Ground state of a quantum graph with two independent loops and six Dirichlet ends

The wires are AB, AD, BC, BF, CE, DF, DG, GH, GI, GJ, HI, JK, KL, KM, KN, AO, CO, FO, HO, IO, JO of length 1. On each, the Hamiltonian is −d²/dx². At an end marked O, ψ = 0. At the vertices A to N, ψ is continuous and its outgoing slopes add up to zero. Bound the lowest level λ₁.

Bounds are rounded outwards (lower ones down, upper ones up), and the tabulated energies are rounded up. Gaps come from the printed bounds.

The total length is 21, and cutting CE, JK, KL, KM or KN would isolate a part from O, so rearrangement onto an interval with one free end gives λ₁ ≥ π²/1764 ≥ 0.00559.

The torsion function w solves −w″ = 1. Its vertex values, named after the vertices, obey Σ(own − neighbour's)/ℓ = Σℓ/2, summed over a vertex's wires, of lengths ℓ:

6A − 2B − 2D = 3
−2A + 6B − 2C − 2F = 3
−2B + 6C − 2E = 3
−2A + 6D − 2F − 2G = 3
−2C + 2E = 1
−2B − 2D + 6F = 3
−D + 4G − H − I − J = 2
−2G + 6H − 2I = 3
−2G − 2H + 6I = 3
−2G + 6J − 2K = 3
−J + 4K − L − M − N = 2
−2K + 2L = 1
−2K + 2M = 1
−2K + 2N = 1

So (A, B, C, D, E, F, G, H, I, J, K, L, M, N) = (1040, 1204, 974, 1358, 1160, 1040, 1436, 997, 997, 1648, 2950, 3136, 3136, 3136)/372.

wire | ℓ | w, with x from the first end | maximum | ∫w | ∫w²
AB | 1 | 260/93 + 175x/186 − x²/2 | 3.238 at x = 175/186 | 3.0995 | 9.62
AD | 1 | 260/93 + 42x/31 − x²/2 | 3.651 at D | 3.3065 | 10.99
BC | 1 | 301/93 − 11x/93 − x²/2 | 3.237 at B | 3.0108 | 9.10
BF | 1 | 301/93 + 11x/186 − x²/2 | 3.238 at x = 11/186 | 3.0995 | 9.62
CE | 1 | 487/186 + x − x²/2 | 3.118 at E | 2.9516 | 8.73
DF | 1 | 679/186 − 11x/31 − x²/2 | 3.651 at D | 3.3065 | 10.99
DG | 1 | 679/186 + 22x/31 − x²/2 | 3.902 at x = 22/31 | 119/31 | 14.74
GH | 1 | 359/93 − 253x/372 − x²/2 | 3.860 at G | 3.3535 | 11.36
GI | 1 | 359/93 − 253x/372 − x²/2 | 3.860 at G | 3.3535 | 11.36
GJ | 1 | 359/93 + 199x/186 − x²/2 | 4.430 at J | 4.2285 | 17.91
HI | 1 | 997/372 + x/2 − x²/2 | 2.805 at x = 1/2 | 2.7634 | 7.64
JK | 1 | 412/93 + 4x − x²/2 | 7.930 at K | 6.2634 | 40.25
KL | 1 | 1475/186 + x − x²/2 | 8.430 at L | 8.2634 | 68.31
KM | 1 | 1475/186 + x − x²/2 | 8.430 at M | 8.2634 | 68.31
KN | 1 | 1475/186 + x − x²/2 | 8.430 at N | 8.2634 | 68.31
AO | 1 | 260/93 − 427x/186 − x²/2 | 2.796 at A | 1.4812 | 2.85
CO | 1 | 487/186 − 197x/93 − x²/2 | 2.618 at C | 1.3925 | 2.51
FO | 1 | 260/93 − 427x/186 − x²/2 | 2.796 at F | 1.4812 | 2.85
HO | 1 | 997/372 − 811x/372 − x²/2 | 2.680 at H | 1.4234 | 2.63
IO | 1 | 997/372 − 811x/372 − x²/2 | 2.680 at I | 1.4234 | 2.63
JO | 1 | 412/93 − 731x/186 − x²/2 | 4.430 at J | 2.2984 | 6.92

For a positive function, the least value of −w″/w is a lower bound (Barta), so λ₁ ≥ 1/max w ≥ 0.1186. As a trial state, w gives λ₁ ≤ ∫w/∫w² ≈ 76.866/387.63, at most 0.1983.

Grounding one more vertex (ψ = 0 there) gives a lowest level of at most λ₂. The new torsion function peaks at 293/36 for A, 238/29 for B, 8.344 for C, 77/10 for D, 8.390 for E, 293/36 for F, 13/2 for G, 7.765 for H, 7.765 for I, 4 for J, 3.076 for K, 3.314 for L, 3.314 for M and 3.314 for N. With K grounded it has A = 765/302, B = 457/151, C = 759/302, D = 464/151, E = 455/151, F = 765/302, G = 801/302, H = 627/302, I = 627/302, J = 209/151, L = 1/2, M = 1/2, N = 1/2 and peaks on DG, so Barta gives λ₂ ≥ 0.325.

The energy of w is 76.866/387.63 ≈ 0.1983, and its variance is 21/387.63 − 0.1983² ≈ 0.01485. Temple's bound is 0.1983 − 0.01485/(0.325 − 0.1983), so λ₁ ≥ 0.0810, no better than Barta's 0.1186. Each further step solves −v″ = w and replaces w by v. The table gives its energy and variance, and Temple's bound both with λ₂ ≥ 0.325 and with λ₂ ≥ 0.405, which an exact count of levels proves.

step | upper | variance | lower, with 0.325 | with 0.405 | smaller gap/upper | time so far
1 | 0.1983 | 0.01485 | 0.0810 | 0.1264 | 36% | 1 ms
2 | 0.1629 | 0.00173 | 0.1522 | 0.1557 | 4.4% | 4 ms
3 | 0.15695 | 0.000263 | 0.1553 | 0.1558 | 0.73% | 7 ms
4 | 0.156046 | 3.9×10⁻⁵ | 0.15581 | 0.15588 | 0.11% | 10 ms

With the bound on λ₂ at 2.60 times the last energy, this converges slowly. On a wire of length ℓ, a solution of energy k² is fixed by its end values, which allows an exact count. The number of levels below k² is Σ⌊kℓ/π⌋ plus the number of negative Gaussian pivots of the vertex matrix with diagonal Σ cot kℓ and off-diagonals −1/sin kℓ.

Here every kℓ is below π, so only the pivots count.

k | pivots, A to N | count
0.3948 | 7.20, 6.26, 6.12, 6.10, 1.29, 4.17, 8.06, 6.36, 4.50, 5.88, 8.45, 1.60, 1.20, 0.00021 | 0
0.3949 | 7.20, 6.26, 6.12, 6.09, 1.29, 4.17, 8.06, 6.36, 4.50, 5.88, 8.45, 1.60, 1.20, −0.00052 | 1

The count alone gives 0.155867 ≤ λ₁ ≤ 0.155947. The iteration's best lower bound is sharper, so in all 0.15588 ≤ λ₁ ≤ 0.155947.